The best order of 4 unequal ions in a linear harmonic trap

4 classical particles move on the x axis: 1 of kind A (charge q = 1, trap energy 0.5x²), 1 of kind B (charge q = 3, trap energy 1.5x²), 1 of kind C (charge q = 4, trap energy 2x²) and 1 of kind D (charge q = 9, trap energy 4.5x²). A pair at distance r adds qq′/r. Find the order in the ground state, and enclose its energy E₀.

Bounds, including the cost of other orders, are rounded outwards (lower ones down, upper ones up), and the closest rival's energy down and its slack up. Percentages come from the printed bounds.

Clusters first. Write each trap energy as kx²/2. The k total 17, so Lagrange's identity bounds the trap energy below by Σ_pairs kk′r²/34, and each pair can be minimized alone.
pair | number | energy | best r | minimum
AB | 1 | (3/34)r² + 3/r | 2.571 | 1.7501
AC | 1 | (2/17)r² + 4/r | 2.571 | 2.3335
AD | 1 | (9/34)r² + 9/r | 2.571 | 5.2503
BC | 1 | (6/17)r² + 12/r | 2.571 | 7.0004
BD | 1 | (27/34)r² + 27/r | 2.571 | 15.7509
CD | 1 | (18/17)r² + 36/r | 2.571 | 21.0012
So E₀ ≥ 53.08. The sum of a triple's three such pair energies has the minimum (certified as below) ACB 11.882 (×1), ADB 23.712 (×1), ADC 29.816 (×1), BDC 47.148 (×1). Each pair lies in 2 triples, and dividing the total by 2 gives E₀ ≥ 56.27.

In a fixed order each pair energy is convex in x′ − x, so it lies above its tangent at trial positions, a constant force qq′/r². The particles then decouple. With G the net force on one from the others, minimizing kx²/2 − Gx gives E ≥ E_trial − Σ (kx − G)²/(2k) for that whole order. Take ACDB at −3.09, −1.74, 0.32, 2.38. For each later particle, a row gives the distance, the pair energy and the force on that particle.
A₁ | 1.35, 2.963, 2.195 | 3.41, 2.6393, 0.774 | 5.47, 0.5484, 0.1
C₂ | 2.06, 17.4757, 8.483 | 4.12, 2.9126, 0.707
D₃ | 2.06, 13.1068, 6.363
particle | G | kx | slack
A₁ | −3.069 | −3.09 | 0.00022
C₂ | −6.995 | −6.96 | 0.00015
D₃ | 2.894 | 2.88 | 1.1×10⁻⁵
B₄ | 7.17 | 7.14 | 0.00015
The rows' pair energies sum to 6.1507 + 20.3883 + 13.1068, and the trap adds 19.7867. The minimum for ACDB is therefore in [59.4319, 59.4326].

trial for ACDB | lower | upper | gap/E₀
equal spacing 1.8 from −3.2, matched to the equilibrium | 55.2 | 60.7 | 9.3%
equilibrium rounded to 0.1 | 59.28 | 59.47 | 0.32%
equilibrium rounded to 0.01 | 59.43196 | 59.43251 | 0.00093%
equilibrium rounded to 0.001 | 59.432364 | 59.432377 | 2.2×10⁻⁵%
Measured from the final upper bound, the cluster bounds leave 11% and 5.3%.

The closest rival, ABDC, taken at −3.13, −1.92, 0.02, 2.17, has the unbalanced forces 0.032, −0.082, 0.113, −0.032, so it can't go below its energy less its slack, 59.534 − 0.003 = 59.531. Certifying all 12 orders (up to reflection) at their equilibria, in interval arithmetic, took 0.02 s.
rank | order | spacings | E, at least
1 | ACDB | 1.35, 2.06, 2.06 | 59.432374
2 | ABDC | 1.20, 1.95, 2.15 | 59.534
3 | BADC | 1.04, 1.51, 2.14 | 59.952
4 | BDAC | 2.06, 1.48, 1.12 | 60.052
5 | ADCB | 1.90, 1.99, 1.51 | 60.106
6 | ADBC | 1.89, 1.83, 1.45 | 60.45
7 | ABCD | 1.17, 1.41, 1.98 | 61.13
8 | ACBD | 1.31, 1.38, 1.82 | 61.31
9 | BACD | 0.97, 1.03, 1.97 | 61.67
10 | BCAD | 1.48, 1.02, 1.43 | 61.69
11 | CBAD | 1.41, 0.89, 1.41 | 62.14
12 | CABD | 1.04, 0.89, 1.80 | 62.16
The first equilibrium's energy is at most 59.432375. So 59.432374 ≤ E₀ ≤ 59.432375, and the ground state is ACDB. Any inequivalent order costs at least 0.10 more, about 0.17% of E₀.